Intermediate Hamiltonians for a Coulomb centre inside an attractive shell

In the continuum in three dimensions, H = −½∇² + V(r) in atomic units, with V(r) = −1/r − 0.1e^(−(r − 6)²). Bound the lowest level E with ℓ = 0 and with ℓ = 1, by splitting off a solvable Coulomb Hamiltonian H₀ and projecting the rest on N functions. Errors, in brackets, are relative to the binding energy.

Bounds are rounded outwards (lower ones down, upper ones up), and the Sturmians' κ and Z in the safe direction. Errors come from the printed numbers.

Write H = H₀ + W with W > 0. By Cauchy–Schwarz, W ≥ Σ|i⟩(B⁻¹)ᵢⱼ⟨j| for any N functions, where Bᵢⱼ = ⟨i|1/W|j⟩. Bazley takes H₀'s lowest eigenstates, so the levels are bounded below by those of an N×N matrix, but capped at the first level of H₀ that is left out. Ritz's upper bound uses ⟨i|W|j⟩ in place of B⁻¹. Integrals and eigenvalues are enclosed in interval arithmetic, and errors are measured from the middle of a validated node count's interval. The tables give that matrix's lowest eigenvalue, the cap, and the resulting bounds.

For ℓ = 0, −0.50033350 < E < −0.50033349, and the next level is between −0.1585 and −0.1584. The base potential −1.7/r leaves W = 0.7/r − 0.1e^(−(r − 6)²). H₀'s levels begin −1.445, −0.36125 and −289/1800, and its first two reduced radial functions are r e^(−17r/10) and (1 − 17r/20)r e^(−17r/20). In the first, ⟨1/W⟩ ≈ 1.260622, whose inverse 0.793259 replaces ⟨W⟩ ≈ 1.19000. For N = 2, with normalized functions, B ≈ [[1.260622, −0.4836560], [−0.4836560, 7.655385]] and B⁻¹ ≈ [[0.812965, 0.0513619], [0.0513619, 0.133872]].
N | matrix's lowest | cap | lower | Ritz | lower, next level
1 | −0.6517 | −0.36125 | −0.652 (30%) | −0.255 (49%) | −0.362 (128%)
2 | −0.6385 | −289/1800 | −0.639 (28%) | −0.430 (14%) | −0.221 (39%)
3 | −0.6321 | −289/3200 | −0.633 (27%) | −0.437 (13%) | −0.206 (30%)
4 | −0.6301 | −0.0578 | −0.631 (26%) | −0.439 (12%) | −0.200 (26%)
6 | −0.6288 | −289/9800 | −0.629 (26%) | −0.441 (12%) | −0.196 (24%)

The deeper base −7.3/r, tuned for N = 6, has the levels −26.645, −6.66125 and −5329/1800. In its lowest state, ⟨1/W⟩ ≈ 0.0326158, whose inverse 30.6600 replaces ⟨W⟩ ≈ 45.9900. For N = 2, with normalized functions, B ≈ [[0.0326158, −0.0121483], [−0.0121483, 0.130463]] and B⁻¹ ≈ [[31.7616, 2.95754], [2.95754, 7.94040]].
N | matrix's lowest | cap | lower | Ritz | lower, next level
1 | 4.015 | −6.66125 | −6.67 (1230%) | 19.4 (3980%) | −6.67 (4110%)
2 | −0.3275 | −5329/1800 | −2.97 (494%) | 0.030 (106%) | −2.97 (1770%)
3 | −0.5479 | −1.6653125 | −1.67 (234%) | −0.447 (11%) | −1.67 (954%)
4 | −0.5545 | −1.0658 | −1.066 (113%) | −0.472 (5.7%) | −1.066 (573%)
6 | −0.5545 | −5329/9800 | −0.555 (11%) | −0.472 (5.7%) | −0.544 (243%)
The cap sets the lower bound on E at N = 1, 2, 3 and 4.

Bound Coulomb states are not complete, but the Sturmians Sₙ, which are r e^(−κr) times Laguerre polynomials orthonormal in the weight 1/r, are. With a base −Z/r, they make H₀ + ½κ² diagonal, with entries κ(n + 1) − Z for n = 0, 1, …. Projecting W on Sₙ/r then proves E ≥ −½κ² if that diagonal plus B⁻¹ is positive, and no omitted entry is negative. Any Z ≥ 1.7 keeps W positive, and Z is taken about as large as the omitted entries allow. The Ritz column uses its own κ, at which −½κ² is its result. For N = 1, κ = 1.00047 and Z = 2 give the entries −0.99953 and 0.00094, and B⁻¹ ≈ 0.9995371 lifts the first to 7.1×10⁻⁶. For N = 2, κ = 1.000359 and Z = 3 give the entries −1.999641, −0.999282 and 0.001077. Then B ≈ [[0.500089143, −0.000538533467], [−0.000538533467, 0.503337562]], and the sum [[4.796×10⁻⁶, 0.002139], [0.002139, 0.9875]] has determinant 1.6×10⁻⁷.
N | κ | Z | lower | Sturmian Ritz | time
1 | 1.00047 | 2 | −0.50048 (0.029%) | −0.500301 (0.0065%) | 0.2 s
2 | 1.000359 | 3 | −0.500360 (0.0053%) | −0.500304 (0.0059%) | 0.5 s
3 | 1.0003424 | 4 | −0.5003425 (0.0018%) | −0.500315 (0.0037%) | 0.8 s
4 | 1.0003383 | 5 | −0.5003384 (0.00098%) | −0.5003272 (0.0013%) | 1.0 s
From below, one Sturmian beats the best result with six bound states.

For ℓ = 1, −0.151834 < E < −0.151833, and the next level is between −0.05642 and −0.05641. With the base −1.7/r, H₀'s levels begin −0.36125, −289/1800 and −289/3200, and its first two reduced radial functions are r²e^(−17r/20) and (1 − 17r/60)r²e^(−17r/30). In the first, ⟨1/W⟩ ≈ 5.56651, whose inverse 0.179646 replaces ⟨W⟩ ≈ 0.291208. For N = 2, with normalized functions, B ≈ [[5.56651, −4.46309], [−4.46309, 17.7022]] and B⁻¹ ≈ [[0.225161, 0.0567677], [0.0567677, 0.0708025]].
N | matrix's lowest | cap | lower | Ritz | lower, next level
1 | −0.1816 | −289/1800 | −0.182 (20%) | −0.070 (54%) | −0.161 (185%)
2 | −0.1742 | −289/3200 | −0.175 (15%) | −0.1457 (4.0%) | −0.0904 (60%)
3 | −0.1707 | −0.0578 | −0.171 (13%) | −0.1483 (2.3%) | −0.0599 (6.2%)
4 | −0.1692 | −289/7200 | −0.170 (12%) | −0.1492 (1.7%) | −0.0599 (6.2%)
6 | −0.1679 | −289/12800 | −0.168 (11%) | −0.1497 (1.4%) | −0.0599 (6.2%)

The deeper base −4.4/r, tuned for N = 6, has the levels −2.42, −242/225 and −0.605. In its lowest state, ⟨1/W⟩ ≈ 0.334227, whose inverse 2.99198 replaces ⟨W⟩ ≈ 3.74000. For N = 2, with normalized functions, B ≈ [[0.3342268, −0.1183845], [−0.1183845, 0.8431974]] and B⁻¹ ≈ [[3.14856, 0.442056], [0.442056, 1.24803]].
N | matrix's lowest | cap | lower | Ritz | lower, next level
1 | 0.5720 | −242/225 | −1.076 (609%) | 1.32 (969%) | −1.08 (1810%)
2 | −0.0717 | −0.605 | −0.605 (298%) | −0.038 (75%) | −0.605 (972%)
3 | −0.14870 | −0.3872 | −0.388 (156%) | −0.141 (7.1%) | −0.388 (588%)
4 | −0.152516 | −121/450 | −0.269 (77%) | −0.1504 (0.94%) | −0.269 (377%)
6 | −0.152544 | −0.15125 | −0.15255 (0.47%) | −0.15087 (0.63%) | −0.1513 (168%)
The cap sets the lower bound on E at N = 1, 2, 3 and 4.

With Sturmians, the entries are κ(n + 2) − Z. For N = 1, κ = 0.581 and Z = 1.73 give the entries −0.568 and 0.013, and B⁻¹ ≈ 0.568465 lifts the first to 0.00047. For N = 2, κ = 0.5601 and Z = 2.23 give the entries −1.1098, −0.5497 and 0.0104. Then B ≈ [[0.889855, −0.0981620], [−0.0981620, 0.947533]], and the sum [[0.0269697, 0.117766], [0.117766, 0.517873]] has determinant 0.000098.
N | κ | Z | lower | Sturmian Ritz | time
1 | 0.581 | 1.73 | −0.169 (11%) | −0.1458 (4.0%) | 0.2 s
2 | 0.5601 | 2.23 | −0.1569 (3.3%) | −0.1497 (1.4%) | 0.5 s
3 | 0.5557 | 2.7 | −0.1545 (1.8%) | −0.1499 (1.3%) | 0.9 s
4 | 0.5536 | 3.3 | −0.1533 (0.97%) | −0.1505 (0.88%) | 1.2 s
6 | 0.5522 | 4.4 | −0.15247 (0.42%) | −0.15103 (0.53%) | 2.0 s
From below, six Sturmians beat the best result with six bound states.